Inner projections for two electrons on a sphere

Two electrons on the surface of a sphere in ℝ³ have H = −½(∇₁² + ∇₂²) + V, with V = 0.5/r along the chord r, for unit radius. For a radius of 0.5 bohr the energy is E/0.25 hartree. E is the lowest level of symmetry ¹P°, whose states are functions of r times z₁ + z₂.

Bounds are rounded outwards (lower ones down, upper ones up). Gaps come from the printed numbers.

Write the state as f(r) times the free state with orbital momenta 0 and 1. On f, H = 1 + K + V, and means ⟨…⟩ have the weight r(4 − r²) on [0, 2]. Here Krᵏ = ¼k(k + 4) rᵏ − k² rᵏ⁻², so Kr = −1/r + (5/4)r and Kr² = −4 + 3r². Its levels are 0, 3, 8, … ⟨Krᵏ⟩ = 0 and ⟨r⟩ = 16/15 give ⟨r⁻¹⟩ = 4/3, ⟨r²⟩ = 4/3, ⟨r³⟩ = 64/35, ⟨r⁴⟩ = 8/3 and ⟨r⁵⟩ = 256/63.

Schwarz's inequality gives V ≥ |g⟩⟨g|/⟨g²/V⟩ for any g. Choosing g = (K − ε)f makes this weaker repulsion solvable: it lifts as many of K's levels above ε as the quadratic form G = ⟨fg⟩ + ⟨g²/V⟩ has negative directions. Try f = 1 + (1/2)r, with Kf = −(1/2)/r + (5/8)r and 1/V = r/0.5:
⟨f²⟩ = ⟨1 + r + (1/4)r²⟩ = 1 + 16/15 + 1/3 = 12/5
⟨f Kf⟩ = ⟨−(1/2)/r − 1/4 + (5/8)r + (5/16)r²⟩ = −2/3 − 1/4 + 2/3 + 5/12 = 1/6
⟨rf²⟩ = ⟨r + r² + (1/4)r³⟩ = 16/15 + 4/3 + 16/35 = 20/7
⟨rf Kf⟩ = ⟨−1/2 − (1/4)r + (5/8)r² + (5/16)r³⟩ = −1/2 − 4/15 + 5/6 + 4/7 = 67/105
⟨r(Kf)²⟩ = ⟨(1/4)/r − (5/8)r + (25/64)r³⟩ = 1/3 − 2/3 + 5/7 = 8/21.
So G ≈ 0.92857 − 4.9524ε + 5.7143ε², negative from 0.274 to 0.592. Hence E − 1 ≥ 0.592. This f has the exact cusp, so (K + V)f = 1/4 + (5/8)r, with mean 0.61111 and variance 0.00849. Temple's bound with the free level 3 is 0.607.

At ε = 0.608, one level must be lifted:
f = 1 + 0.47r − 0.042r²
g = −0.47/r − 0.44 + 0.30174r − 0.100464r²
⟨fg⟩ ≈ ⟨−0.47/r − 0.6609 + 0.11468r + 0.0598338r² − 0.0598912r³ + 0.00421949r⁴⟩ ≈ −1.18373
⟨g²/V⟩ ≈ ⟨0.4418/r + 0.8272 − 0.180071r − 0.34219r² + 0.358911r³ − 0.121256r⁴ + 0.020186r⁵⟩ ≈ 1.18291.
G ≈ −0.00082 < 0, so E − 1 ≥ 0.608. Bazley's projection on 1, 2, 4, 8 and 16 of K's eigenfunctions gives 0.468, 0.534, 0.570, 0.589 and 0.5989.

Building f from the first n of 1, r, r², …, with Rayleigh–Ritz in the same, encloses E − 1. Gaps are relative to V's shift of this level, about 0.609.
n | lower | upper | gap | time
2 | 0.6044 | 0.6090 | 0.76% | 8 ms
3 | 0.60839 | 0.60859 | 0.033% | 9 ms
4 | 0.6085685 | 0.6085773 | 0.0014% | 10 ms
6 | 0.608576968 | 0.608576986 | 3.0×10⁻⁶% | 20 ms
So 1.608576968 ≤ E ≤ 1.608576986.